The best shape of cluster for the site-dependent Hubbard model on the martini lattice at n = 1

Spin-½ electrons move on an infinite two-dimensional lattice with sites A, B, C and D in each cell. Each cell's bonds, with the far end's cell offset in brackets, are of two types:
  α (spokes): A–B, C–A(1,0), D–A(0,1), with t = 1
  β (triangles): B–C, B–D, C–D, with t = 0.5
Each site has three bonds.

  H = −Σ_bonds t T_ij + Σ_sites U d_i,

with T_ij = Σ_σ (c†_iσ c_jσ + h.c.), n_i = n_i↑ + n_i↓ and d_i = n_i↑ n_i↓. Here U = −2 on A; U = 4 on B, C and D. There is n = 1 electron per site, and e is the ground-state energy per site.

Which of these clusters of five sites gives the highest lower bound on e? Sites are named by position, so B10 is site B of cell (1,0).
  (a) B01 C01 B10 D10 A11
  (b) A01 B01 C01 D10 A11
  (c) B01 C01 D10 A11 B11
  (d) B00 C00 D00 A01 B01
  (e) A00 B00 C00 D00 A01

Bounds are rounded outwards (lower ones down, upper ones up). Gaps come from the printed numbers.

Averaging a ground state over the lattice's symmetries keeps its energy and gives equivalent terms equal means. The equivalent sites are B ~ C ~ D. So if a cluster operator h has the same total coefficient, for each type of term, as one cell of H − μ Σ n_i, then 4e − 4μ = ⟨h⟩, which is at least the lowest level λ of h over all sectors of particle number and Sᶻ. Each bound has its own best μ, and a cluster's means refer to a mixture of the lowest states of h with the right density. A cell has three α bonds and three β bonds, so with the sites numbered as listed, equal weights are:
cluster | bonds | shape | weight of a bond (α, β) | of a site (A, B)
(a) | α 25 45, β 12 34 | path | 3/2, 3/2 | 1, 3/4
(b) | α 12 35 45, β 23 | path | 1, 3 | 1/2, 1
(c) | α 24 34 45, β 12 | tree | 1, 3 | 1, 3/4
(d) | α 34 45, β 12 13 23 | triangle, two dangling sites | 3/2, 1 | 1, 3/4
(e) | α 12 45, β 23 24 34 | triangle, two dangling sites | 3/2, 1 | 1/2, 1

Upper bounds come from trial states. Uncorrelated sites, filled at random so as to minimize just the on-site terms, have energy −0.5. A Hartree–Fock state in a tripled cell (local spins up to 0.31, hardly any net spin) gives e ≤ −0.9960. Separate strips holding 8/9 of the bonds, in matrix-product states of bond dimension 120, give e ≤ −1.0356. A gap is the distance from a lower bound to −1.0356, relative to the energy −0.5 + 1.0356 = 0.5356 gained over the uncorrelated sites.

Each bound is at its best μ. N lists the particle numbers in one optimal mixture, with uncertified probabilities.
cluster | equal weights | optimized weights | gap | N | seconds
(a) | −1.3431 | −1.3016 | 50% | 4 (0.20), 5 (0.80) | 0.1
(b) | −1.3631 | −1.3018 | 50% | 5 (0.36), 6 (0.64) | 0.2
(c) | −1.3668 | −1.2742 | 45% | 4 (0.19), 5 (0.81) | 0.2
(d) | −1.2982 | −1.2392 | 38% | 4 (0.22), 5 (0.78) | 0.2
(e) | −1.4061 | −1.3339 | 56% | 5 (0.37), 6 (0.63) | 0.2

Cluster (d) is best either way. Reweighting helps (c) most, by 0.0926.

The weights of (e), at μ = 1.11, round to
  h = −3(T_12 + T_45)/2 − 0.44(T_23 + T_34)/2 − 1.06 T_24 − 2(d_1 + d_5)/2 + 11.48(d_2 + d_4)/2 + 0.52 d_3 − 1.11(n_1 + n_5)/2 − 3.37(n_2 + n_4)/2 + 0.04 n_3.
With 0, 1, 2, … electrons the lowest levels are about 0.00, −3.53, −6.23, −7.90, −9.63, −9.777, −9.775, −9.21, −8.45, −4.32, 1.12. The proved minimum gives e ≥ [−9.7768 + 1.11 × 4]/4 = −1.3342. A separate certificate, not shown, has less rounded coefficients, and its own minimum over all particle numbers gives −1.3339.

The weights of (c), at μ = 0.32, round to
  h = −1.52 T_24 − 1.48(T_34 + T_45)/2 − 1.5 T_12 − 2 d_4 + 3.29 d_1 + 7.29 d_2 + 1.42(d_3 + d_5)/2 − 0.32 n_4 + 0.18 n_1 − 0.93 n_2 − 0.21(n_3 + n_5)/2.
The levels are about 0.00, −2.80, −5.32, −6.24, −6.380, −6.376, −6.02, −5.12, −4.09, 0.23, 7.44. The proved minimum gives e ≥ [−6.3803 + 0.32 × 4]/4 ≥ −1.2751. A separate certificate with less rounded coefficients gives −1.2742.

For (d), at μ = 1.13, h is the sum over rows of the coefficient times the average of the operators.
operators | equal share | mean at equal shares (uncertified) | optimized coefficient, rounded
T_ij on α bonds, total −3:
  T_34 | 1/2 | 1.10 | −1.81
  T_45 | 1/2 | 1.04 | −1.19
T_ij on β bonds, total −1.5:
  T_12 | 1/3 | 1.17 | −0.12
  T_13, T_23 | 2/3 | 0.71 | −1.38
d_i on B, C and D, total 12:
  d_1, d_2 | 1/2 | 0.04 | 2.35
  d_3 | 1/4 | 0.06 | 7.68
  d_5 | 1/4 | 0.05 | 1.97
n_i on B, C and D, total −3.39:
  n_1, n_2 | 1/2 | 0.86 | −0.7
  n_3 | 1/4 | 0.70 | −2.04
  n_5 | 1/4 | 0.78 | −0.65
The terms that leave no choice add −2 d_4 − 1.13 n_4.
The levels are about 0.00, −3.80, −7.40, −8.66, −9.475, −9.479, −9.30, −8.46, −7.20, −5.22, 0.96. The proved minimum gives e ≥ [−9.4792 + 1.13 × 4]/4 = −1.2398. A separate certificate with less rounded coefficients gives −1.2392. Equal weights let ⟨T_12⟩ exceed ⟨T_13⟩ by 0.46, and the optimum brings both to about 0.91.

The gap 0.2036 of (d) splits among the terms of H by the difference of their uncertified means:
term | coefficient per site | mean in the bound | in the best trial state | part of the gap
T_ij on α bonds | −0.75 | 0.947 | 0.685 | 0.197
T_ij on β bonds | −0.375 | 0.911 | 0.689 | 0.083
d_i on A | −0.5 | 0.685 | 0.747 | −0.031
d_i on B, C and D | 3 | 0.052 | 0.037 | −0.045

Two shapes can share H, each adding its own λ. Pairing (d) with (c) gives −1.2177, and pairing it with (a), (b) or (e) gains nothing at this precision.

Result: −1.2177 ≤ e ≤ −1.0356, a gap of 34%. The lower bound comes from pairing (d) with (c), by a separate certificate that is not shown. The best mean-field energy found, −0.9960, is too high by 0.0396 to 0.2217.

With U tripled, the optimized bounds become (a) −1.9734, (b) −1.9943, (c) −1.9566, (d) −1.9604 and (e) −2.0177, so now (c) is best.